A Delsarte–Yudin test of orthogonal simplices with 6 and 8 vertices as a ground state of 1/(r² + 2) on S¹¹

N = 14 classical particles lie on the unit sphere in ℝ¹², and r is the chord between two. The energy E sums 1/(r² + 2) over all 91 pairs, and E₀ is its minimum. The candidate is the vertices of regular simplices of 6 and 8 points, centred at 0 in mutually orthogonal subspaces.

Bounds are rounded outwards (lower ones down, upper ones up). Unlike other decimals, differences from a bound (also as percentages) use its printed value.

The simplices contain 15 pairs with inner product −1/5 and 28 pairs with inner product −1/7, and the other 48 pairs are orthogonal.

With t = x·y = 1 − r²/2, a pair has f(t) = 1/(4 − 2t). The zonal polynomials of S¹¹ are P₁ = t, P₂ = (12t² − 1)/11, P₃ = (14t³ − 3t)/11, P₄ = (224t⁴ − 84t² + 3)/143, P₅ = (288t⁵ − 160t³ + 15t)/143, … Decimals are calculated from unrounded values, and then rounded.
t | partners n (mean) | f | P₂ | P₃ | P₄ | P₅
−1/5 | 15/7 | 5/22 | −13/275 | 61/1375 | −1/89375 | −5663/446875
−1/7 | 4 | 7/30 | −37/539 | 19/539 | 43/4459 | −0.011843
0 | 48/7 | 1/4 | −1/11 | 0 | 3/143 | 0
So E/N = ½ Σ n f = 7241/4620. The candidate's structure factors S_k = 1 + Σ n P_k are S₁ = 0, S₂ = 2/2695, S₃ = 16656/13475, S₄ = 1.1824, S₅ = 0.92547, so it's a 1-design. Any configuration's S_k are sums of squares, and for h = Σ c_k P_k,
2E/N = 14c₀ − h(1) + Σ n (f − h) + Σ_(k≥1) c_k S_k.
A bound needs h ≤ f and c₁, c₂, … ≥ 0.

Interpolating f at its own −1/5, −1/5, −1/7, −1/7, 0, 0 gives Newton coefficients 5/22, 25/242, 35/726, 49/2178, 49/4356, 49/8712, and h = 0.25547788 + (17749/134400) P₁ + (59383/950400) P₂ + (67271/2494800) P₃ + (611/63360) P₄ + (637/228096) P₅. It proves E₀/N ≥ 1.54363, and misses the candidate by (c₂S₂ + c₃S₃ + c₄S₄ + c₅S₅)/2 ≈ 0.0237.

In an ideal 2-design, the 13 partners would have Σt = −1, Σt² = 1/6. Radau quadrature puts them at −1 and the root of 72t + 5, with weights 0.1, 12.9. The divided differences of f at −1, −5/72, −5/72 are
order 0: 1/6, 36/149, 36/149
order 1: 12/149, 2592/22201
order 2: 864/22201
Newton's products expand as
t + 1 = 1 + P₁
(t + 1)(t + 5/72) = 11/72 + (77/72) P₁ + (11/12) P₂
So h = 33721/133206 + (2712/22201) P₁ + (792/22201) P₂. The slack f − h = (864/22201)(t + 1)(t + 5/72)²/(2 − t) is nonnegative on [−1, 1). Hence E₀/N ≥ (14c₀ − h(1))/2 = (14 × 33721/133206 − 54745/133206)/2, and
1.566554 ≤ E₀/N ≤ 1.567317.

These bounds differ by 0.000763, which is 0.82% of the 0.0935 saved over random positions. Of the slack, 34.0% comes from t = −1/5, 22.0% from t = −1/7, 42.3% from t = 0 and 1.7% from S₂. The candidate is not a ground state: numerical descent reaches a verified E/N ≤ 1.5673077, which is below the candidate's E/N by 8.3×10⁻⁶, or 1.1% of the gap. So 1.566554 ≤ E₀/N ≤ 1.5673077.

Lower degrees give 1.5648 (degree 1, contacts at −0.077).